Contact forces on a line: energy bounds for AAB, AAC and AABC with masses 1 : 1 : 6

Particles on a continuous line, at zero total momentum, have H = Σpᵢ²/2mᵢ − Σgᵢⱼ δ(xᵢ − xⱼ), with ħ = 1, masses m_A = 1, m_B = 1 and m_C = 6, and couplings g_AA = 2, g_AB = 1, g_AC = 1 and g_BC = 1. Like particles are bosons. Bound the bottom E of the spectrum of AAB, AAC and AABC, and test its stability.

Bounds given as decimals are rounded outwards (lower ones down, upper ones up), and decimal values of ε down. Percentages come from the printed numbers.

Pairs. If the kinetic energy is shared out as Σaᵢⱼpᵢⱼ², with pᵢⱼ conjugate to xᵢ − xⱼ, each attractive pair contributes at least −g²/4a. With μ the reduced mass, the naive a = 1/[2μ(N − 1)], for N particles, drops the pairs' overall motion, and Hall and Post's a = (mᵢ + mⱼ)/(2μΣm) does not. Their optimized version also mixes spectators' momenta into each pᵢⱼ (particles are numbered alphabetically). Percentages are gaps to the best upper bound, relative to its size.
For AAB, the attractive pairs AA and AB get a = (1/2, 1/2) and E ≥ −2 + 2 × (−1/2) = −3 (60%), or a = (2/3, 2/3) and E ≥ −3/2 + 2 × (−3/8) = −9/4 (20%). With p₁₂ = (p₁ − p₂)/2 and p₁₃ = (p₁ − p₃)/2 + (1/6)p₂, the shares can be a = (0.8800, 0.5400), rounded down, and E ≥ −2.063 (9.8%).
For AAC, the attractive pairs AA and AC get a = (1/2, 7/24) and E ≥ −2 + 2 × (−6/7) = −26/7 (50%), or a = (1/4, 49/96) and E ≥ −4 + 2 × (−24/49) = −244/49 (101%). With p₁₂ = (p₁ − p₂)/2 and p₁₃ = (p₁ − p₃)/2 − (1/10)p₂, the shares can be a = (0.7551, 0.3401), rounded down, and E ≥ −2.795 (13%).
For AABC, the attractive pairs AA, AB, AC and BC get a = (1/3, 1/3, 7/36, 7/36) and E ≥ −3 + 2 × (−3/4) + 2 × (−9/7) − 9/7 = −117/14 (84%), or a = (2/9, 2/9, 49/108, 49/108) and E ≥ −9/2 + 2 × (−9/8) + 2 × (−27/49) − 27/49 ≥ −8.404 (85%). With p₁₂ = (p₁ − p₂)/2, p₁₃ = (p₁ − p₃)/2 + (3/29)p₂ + (3/58)p₄, p₁₄ = (p₁ − p₄)/2 − (5/36)p₂ − (2/9)p₃ and p₃₄ = (p₃ − p₄)/2 − (11/42)(p₁ + p₂), the shares can be a = (0.64673, 0.36802, 0.29094, 0.31438), rounded down, and E ≥ −5.419 (19%).

Orderings. Cut space into the orderings of the particles, and split each contact's g into shares y and y′ for the two orderings that meet there. In one ordering, give the particles numbers u that step up by y from left to right. Completing the squares |∂ᵢΨ + 2mᵢuᵢΨ|², with Σmu shifted to 0, absorbs those shares and leaves the energy ε = −2[Σmu² − (Σmu)²/Σm], so E ≥ min ε. One choice is y = g/2. Another is Barta's, 2mᵢuᵢ = −∂ᵢ ln ψ for ψ = exp(−Σκᵢⱼ|xᵢ − xⱼ|) with κ = μg, and then ε is ψ's local energy. Mirror images are counted together.
For AAB, κ = 1 (AA) and 1/2 (AB).
ordering | ε for y = g/2 | 2mu from ψ | its ε
AAB | −7/3 | −3/2, 1/2, 1 | −7/4
ABA | −1 | −3/2, 0, 3/2 | −9/4
Halving is limited by AAB, where u = (0, 1, 3/2) and E ≥ −2[13/4 − (5/2)²/3] = −7/3 (24%). Barta's choice is limited by ABA, and gives E ≥ −9/4 (20%).
For AAC, κ = 1 (AA) and 6/7 (AC).
ordering | ε for y = g/2 | 2mu from ψ | its ε
AAC | −4 | −13/7, 1/7, 12/7 | −97/49
ACA | −1 | −13/7, 0, 13/7 | −169/49
Halving is limited by AAC, where u = (0, 1, 3/2) and E ≥ −2[29/2 − 10²/8] = −4 (62%). Barta's choice is limited by ACA, and gives E ≥ −169/49 (39%).
For AABC, κ = 1 (AA), 1/2 (AB), 6/7 (AC) and 6/7 (BC).
ordering | ε for y = g/2 | 2mu from ψ | its ε
AABC | −70/9 | −33/14, −5/14, 1/7, 18/7 | −3.404
AACB | −5 | −33/14, −5/14, 6/7, 13/7 | −4.628
ABAC | −5 | −33/14, −6/7, 9/14, 18/7 | −3.904
ABCA | −25/9 | −33/14, −6/7, 6/7, 33/14 | −5.985
ACAB | −25/9 | −33/14, −6/7, 19/14, 13/7 | −5.485
BAAC | −85/9 | −13/7, −19/14, 9/14, 18/7 | −3.404
Halving is limited by BAAC, where u = (0, 1/2, 3/2, 2) and E ≥ −2[53/2 − 14²/9] = −85/9 (108%). Barta's choice is limited by ABCA, and gives E ≥ −5.985 (32%).

Best shares. Maximizing min ε, with y + y′ ≥ g at each contact, is a convex problem, whose solution is rounded here. The last column compares its multipliers with the orderings' probabilities in the best one-term trial state, each rounded so that they add up to 1. For AAB:
ordering | y | ε | probability
AAB | 1, 0.314 | −1.884 | 0.717 / 0.732
ABA | 0.686, 0.686 | −1.883 | 0.283 / 0.268
So E ≥ −1.884, and with six decimals in y, E ≥ −1.8832 (0.21%, 0.06 s).
For AAC:
ordering | y | ε | probability
AAC | 1, 0.21 | −2.513 | 0.598 / 0.655
ACA | 0.79, 0.79 | −2.497 | 0.402 / 0.345
So E ≥ −2.513, and with six decimals in y, E ≥ −2.506 (1.3%, 0.02 s).
For AABC:
ordering | y | ε | probability
AABC | 1, 0.338, 0.256 | −4.592 | 0.120 / 0.144
AACB | 1, 0.314, 0.744 | −4.584 | 0.232 / 0.221
ABAC | 0.732, 0.662, 0.127 | −4.585 | 0.112 / 0.127
ABCA | 0.662, 0.5, 0.873 | −4.587 | 0.189 / 0.160
ACAB | 0.919, 0.686, 0.338 | −4.589 | 0.217 / 0.194
BAAC | 0.268, 1, 0.081 | −4.589 | 0.130 / 0.154
So E ≥ −4.592, and with six decimals in y, E ≥ −4.587 (0.95%, 0.03 s).

Upper bounds. The state exp(−Σ c × gap between neighbours) is continuous if each rate c depends only on the two groups that the gap separates, and an ordering then has weight Π1/c, as does its mirror image.
For AAB, ψ has c = 3/2 (A|AB) and 1 (B|AA), and the weighted mean of its ε gives E ≤ −15/8. Rates (1.5, 1.1) give −1.8768, and a sum of six such terms gives −1.8792 (0.1 s).
For AAC, ψ has c = 13/7 (A|AC) and 12/7 (C|AA), and the weighted mean of its ε gives E ≤ −2.443. Rates (1.8, 1.9) give −2.463, and a sum of six such terms gives −2.474 (0.1 s).
For AABC, ψ has c = 33/14 (A|ABC), 13/7 (B|AAC), 18/7 (C|AAB), 19/7 (AA|BC) and 45/14 (AB|AC), and the weighted mean of its unrounded ε gives E ≤ −4.487. Rates (2.3, 1.9, 2.9, 2.9, 3.3) give −4.523, and a sum of six such terms gives −4.544 (1.6 s).

Result. The same method bounds the fragments, whose energies are the break-up thresholds. For AAB, −1.8832 ≤ E ≤ −1.8792. The thresholds obey E(AA) ≥ −1 and E(AB) ≥ −1/4, so AAB is stable by at least 0.87. For AAC, −2.506 ≤ E ≤ −2.474. The thresholds obey E(AA) ≥ −1 and E(AC) ≥ −3/7, so AAC is stable by at least 1.4. For AABC, −4.587 ≤ E ≤ −4.544. The thresholds obey E(AAC) ≥ −2.506, E(AAB) ≥ −1.884, E(ABC) ≥ −1.484 and E(BC) + E(AA) ≥ −1.429, and the rest are no lower than the last, so AABC is stable by at least 2.0.